A sum of squares for the XY model on a graph of five sites and six bonds

Each site has a spin ½ with Pauli matrices X, Y, Z, and a string is a product of these. Enclose the lowest eigenvalue E₀ of
  (a) H = X₁X₂ + X₁X₃ + X₂X₃ + X₂X₄ + X₃X₄ + X₃X₅ + Y₁Y₂ + Y₁Y₃ + Y₂Y₃ + Y₂Y₄ + Y₃Y₄ + Y₃Y₅
  (b) H = 2X₁X₂ + 3X₁X₃ + 3X₂X₃ + 2X₂X₄ + 3X₃X₄ + 2X₃X₅ + Y₁Y₂ + Y₁Y₃ + Y₂Y₃ + Y₂Y₄ + Y₃Y₄ + Y₃Y₅

Bounds are rounded outwards (lower ones down, upper ones up). Unless stated otherwise, percentages come from the rounded numbers as printed.

(a) Giving each term its own lowest eigenvalue, E₀ ≥ −12. The aim is to write the energy as a constant plus squares A†A, whose means cannot be negative. H is unchanged by the site permutation (1 4). Average the ground state over the group that this generates, and write ≃ between operators that then have equal means. Then H ≃ 2X₁X₂ + 2X₁X₃ + X₂X₃ + X₃X₅ + 2Y₁Y₂ + 2Y₁Y₃ + Y₂Y₃ + Y₃Y₅. In A†A, two strings with real coefficients leave a cross term only if they commute, and a relative factor i reverses that. Take
  A₁ = 5 + 2X₂X₄ + 3Y₁Y₂ + 2Y₁Y₃ − X₁X₄
    A₁² = 43 + 20X₂X₄ + 30Y₁Y₂ + 20Y₁Y₃ − 10X₁X₄ + 8Y₁X₂Y₃X₄ − 4X₁X₂ + 12Y₂Y₃ ≃ 43 + 16X₁X₂ + 30Y₁Y₂ + 20Y₁Y₃ − 10X₁X₄ + 8Y₁X₂Y₃X₄ + 12Y₂Y₃
  A₂ = 6X₂X₃ + 5iY₁X₂Z₃ − 2iX₁Z₃Y₄ − 2Z₂Z₃ + 5X₂X₅
    A₂†A₂ = 94 + 60Y₁Y₃ − 24X₁X₂Y₃Y₄ + 24Y₂Y₃ + 60X₃X₅ + 20Y₁Y₂ ≃ 94 + 60Y₁Y₃ − 24Y₁X₂Y₃X₄ + 24Y₂Y₃ + 60X₃X₅ + 20Y₁Y₂
  A₃ = 4X₁ + 3X₂ + 5X₃ + 2X₄ + 3iZ₃Y₅
    A₃†A₃ = 63 + 24X₁X₂ + 40X₁X₃ + 16X₁X₄ + 30X₂X₃ + 12X₂X₄ + 20X₃X₄ + 30Y₃Y₅ ≃ 63 + 36X₁X₂ + 60X₁X₃ + 16X₁X₄ + 30X₂X₃ + 30Y₃Y₅
Let W = 3A₁² + A₂†A₂ + 2A₃†A₃, and compare it with the energy term by term:
operator | coefficient in W | in 60H
X₁X₂ | 3·16 + 2·36 = 120 | 120
X₁X₃ | 2·60 = 120 | 120
X₂X₃ | 2·30 = 60 | 60
X₃X₅ | 60 | 60
Y₁Y₂ | 3·30 + 20 = 110 | 120
Y₁Y₃ | 3·20 + 60 = 120 | 120
Y₂Y₃ | 3·12 + 24 = 60 | 60
Y₃Y₅ | 2·30 = 60 | 60
X₁X₄ | 3·(−10) + 2·16 = 2 | 0
Y₁X₂Y₃X₄ | 3·8 − 24 = 0 | 0
1 | 3·43 + 94 + 2·63 = 349 | 0
So 60H ≃ W − 349 + 10Y₁Y₂ − 2X₁X₄. As ⟨W⟩ ≥ 0 and no string's mean exceeds 1 in size, E₀ ≥ (−349 − 10 − 2)/60 = −361/60 ≥ −6.0167.

For an upper bound, start from the uniform mixture with X₁X₃ = X₂X₄ = Y₂Y₄ = X₃X₅ = −1. With c = cos θ and s = sin θ, U = exp(iθG/2) has U†PU = cP + i·sPG if P anticommutes with G. Apply U in turn for
  G = Y₁Z₃X₅, c₁ = 21/29, s₁ = −20/29
  G = X₁Z₃Y₅, c₂ = 21/29, s₂ = −20/29
  G = X₁Z₂Y₄, c₃ = 15/17, s₃ = 8/17
  G = Y₁Z₂X₄, c₄ = 4/5, s₄ = −3/5
Only products of the fixed strings have nonzero means in the starting state, so ⟨X₁X₂⟩ = −s₃ = −8/17, ⟨X₁X₃⟩ = −c₂c₄ = −84/145, ⟨X₂X₃⟩ = c₂s₃c₄ = 672/2465, ⟨X₂X₄⟩ = −c₄ = −4/5, ⟨X₃X₄⟩ = −c₂s₃ = −168/493, ⟨X₃X₅⟩ = −c₁ = −21/29, ⟨Y₁Y₂⟩ = s₄ = −3/5, ⟨Y₁Y₃⟩ = s₁c₃ = −300/493, ⟨Y₂Y₃⟩ = s₁c₃s₄ = 180/493, ⟨Y₂Y₄⟩ = −c₃ = −15/17, ⟨Y₃Y₄⟩ = −s₁s₄ = −12/29, ⟨Y₃Y₅⟩ = s₂ = −20/29. This gives ⟨H⟩ = −8/17 − 84/145 + 672/2465 − 4/5 − 168/493 − 21/29 − 3/5 − 300/493 + 180/493 − 15/17 − 12/29 − 20/29 ≤ −5.4713.

Hence −6.0167 ≤ E₀ ≤ −5.4713, a gap of 10% of the trial energy's depth below the spectrum's mean (at 0). Numerically (uncertified) E₀ ≈ −5.6213, so the lower bound has 72% of the slack. Of the unrounded lower bound's slack in the ground state, in shares rounded to add up, the squares in turn hold 42%, 17%, 23%, and the leftover terms 18%.

(b) Term by term, E₀ ≥ −21. Average as before. Then H ≃ 4X₁X₂ + 6X₁X₃ + 3X₂X₃ + 2X₃X₅ + 2Y₁Y₂ + 2Y₁Y₃ + Y₂Y₃ + Y₃Y₅. Take
  A₁ = 8X₁X₃ − iX₁Z₂Y₃ − 4iX₂Z₃Y₄ − Z₁Z₃ + 6X₁X₅
    A₁†A₁ = 118 + 16Z₂Z₃ − 64X₁X₂Y₃Y₄ + 16Y₁Y₃ + 96X₃X₅ − 8X₁Y₂X₃Y₄ ≃ 118 + 16Z₂Z₃ − 64Y₁X₂Y₃X₄ + 16Y₁Y₃ + 96X₃X₅ − 8Y₁Y₂X₃X₄
  A₂ = 1 + 4Y₂Y₃ + Y₂Y₄ + 2Y₃Y₄ − 2iX₁Y₂Z₃ − 4iX₁Z₂Y₃ − iX₁Z₂Y₄ + iX₂Z₃Y₄ − 3Z₂Z₃
    A₂†A₂ = 53 + 12Y₂Y₃ + 24Y₂Y₄ + 20Y₃Y₄ − 4Z₂Z₃ + 40X₁X₃ + 46X₁X₂ + 16X₁X₂Y₃Y₄ + 36X₂X₃ + 16X₁Y₂X₃Y₄ ≃ 53 + 12Y₂Y₃ + 24Y₁Y₂ + 20Y₁Y₃ − 4Z₂Z₃ + 40X₁X₃ + 46X₁X₂ + 16Y₁X₂Y₃X₄ + 36X₂X₃ + 16Y₁Y₂X₃X₄
  A₃ = 8X₃X₄ − 3Y₁Y₂ + 3iZ₃X₄Y₅ + 8X₁X₄
    A₃†A₃ = 146 − 48Y₁Y₂X₃X₄ + 48Y₃Y₅ + 128X₁X₃
Let W = A₁†A₁ + 4A₂†A₂ + A₃†A₃:
operator | in W | in 48H
X₁X₂ | 4·46 = 184 | 192
X₁X₃ | 4·40 + 128 = 288 | 288
X₂X₃ | 4·36 = 144 | 144
X₃X₅ | 96 | 96
Y₁Y₂ | 4·24 = 96 | 96
Y₁Y₃ | 16 + 4·20 = 96 | 96
Y₂Y₃ | 4·12 = 48 | 48
Y₃Y₅ | 48 | 48
Z₂Z₃ | 16 + 4·(−4) = 0 | 0
Y₁X₂Y₃X₄ | −64 + 4·16 = 0 | 0
Y₁Y₂X₃X₄ | −8 + 4·16 − 48 = 8 | 0
1 | 118 + 4·53 + 146 = 476 | 0
So 48H ≃ W − 476 + 8X₁X₂ − 8Y₁Y₂X₃X₄. Thus E₀ ≥ (−476 − 8 − 8)/48 = −41/4 = −10.25.

For an upper bound, start from the uniform mixture with X₁X₂ = X₁X₃ = X₃X₄ = X₃X₅ = −1. Apply U in turn for
  G = Y₂X₃Z₄, c₁ = 15/17, s₁ = −8/17
  G = Z₁Y₂X₃, c₂ = 12/13, s₂ = −5/13
  G = X₁Z₃Y₅, c₃ = 24/25, s₃ = −7/25
Then ⟨X₁X₂⟩ = −c₁ = −15/17, ⟨X₁X₃⟩ = −c₂c₃ = −288/325, ⟨X₂X₃⟩ = c₁c₂c₃ = 864/1105, ⟨X₂X₄⟩ = −c₂ = −12/13, ⟨X₃X₄⟩ = −c₁c₃ = −72/85, ⟨X₃X₅⟩ = −1, ⟨Y₁Y₂⟩ = s₂c₃ = −24/65, ⟨Y₁Y₃⟩ = ⟨Y₂Y₃⟩ = ⟨Y₃Y₄⟩ = 0, ⟨Y₂Y₄⟩ = s₁ = −8/17, ⟨Y₃Y₅⟩ = c₂s₃ = −84/325. This gives ⟨H⟩ = 2·(−15/17) + 3·(−288/325) + 3·(864/1105) + 2·(−12/13) + 3·(−72/85) + 2·(−1) − 24/65 − 8/17 − 84/325 = −3108/325 ≤ −9.5630.

Hence −10.25 ≤ E₀ ≤ −9.5630, a gap of 7.2% of the trial energy's depth below the spectrum's mean (at 0). Numerically E₀ ≈ −9.8387, so the lower bound has 60% of the slack. The squares hold 42%, 10%, 19%, and the leftover terms 29%.